A stack of two layers of electrons and holes

Fermions with the Coulomb interaction fill parallel planes, each with density 1/(πr_s²) and a neutralizing background in that plane, with no tunnelling. In Hartree units, we bound the ground-state energy per particle, ε, for d = 2, 5 and 8.

Layer | Height z | Charge | r_s | Flavours | Principal masses
1 | 0 | −1 | 3 | 1 | 1, 4
2 | d | 1 | 5 | 2 | 1, 4

Bounds on ε are rounded outwards (lower ones down, upper ones up). Gaps and the trial's gain come from the printed numbers.

A layer with ν flavours has kinetic energy at least t = 1/(ν m r_s²), and its Fermi sea has the exchange energy −8/(3π√ν r_s), with m the masses' geometric mean and exchange reduced by the ellipse. From above, each layer is independently a sea, a polarized sea or a crystal (a polarized determinant of Gaussians on a triangular lattice). Let x be its share of the particles.

Layer | Share x | t | Exchange | Best state | Kinetic | Potential
1 | 25/34 | 0.0556 | −0.275 | sea | 0.0556 | −0.2747
2 | 9/34 | 0.0100 | −0.117 | crystal | 0.0359 | −0.1887
So Σxt = 0.0435 and ε ≤ −0.201.

From below (Onsager, Lieb–Narnhofer), smear each charge of layer i, and its background, over a ball of radius Rᵢ, and let zᵢⱼ be the layers' distances. By Newton's theorem that can only lower repulsion, and leaves attraction alone if Rᵢ + Rⱼ ≤ zᵢⱼ. The smeared energy is positive, once the self-energies 3x/(5R) are added. A sheet's potential is −2πn|z|, so unsmearing the backgrounds costs xᵢ⟨|zᵢⱼ + h − h′| − zᵢⱼ⟩/r_s,j² for each ordered pair of layers, h and h′ being heights in their balls. Within a layer that's 18xR/(35r_s²). For hollow shells 3/5 and 18/35 become 1/2 and 2/3.

d = 2 | 1 | 2
R | 1.22 | 0.78
R/r_s | 0.41 | 0.16
self-energy | 0.3616 | 0.2036
own background | 0.0513 | 0.0042
Opposite charges about touch for 1–2 (1.22 + 0.78 ≤ 2). No two layers' balls overlap. So ε ≥ 0.0435 − 0.5652 − 0.0555, which certifies −0.578.

d = 5 | 1 | 2
R | 2.6 | 2.4
R/r_s | 0.87 | 0.48
self-energy | 0.1697 | 0.0662
own background | 0.1092 | 0.0131
Opposite charges about touch for 1–2 (2.6 + 2.4 ≤ 5). No two layers' balls overlap. So ε ≥ 0.0435 − 0.2359 − 0.1223, which certifies −0.315.

d = 8 | 1 | 2
R | 3.2 | 4.8
R/r_s | 1.1 | 0.96
self-energy | 0.1379 | 0.0331
own background | 0.1345 | 0.0261
Opposite charges about touch for 1–2 (3.2 + 4.8 ≤ 8). No two layers' balls overlap. So ε ≥ 0.0435 − 0.1710 − 0.1606, which certifies −0.289.

ε ≥ | d = 2 | d = 5 | d = 8
equal shells | −0.519 (R = 1) | −0.311 (R = 2.5) | −0.308 (R = 2.9)
unequal shells | −0.500 | −0.310 | −0.301
unequal balls | −0.578 | −0.315 | −0.289
best gap/0.245, the trial's gain over Σxt | 122% | 44% | 36%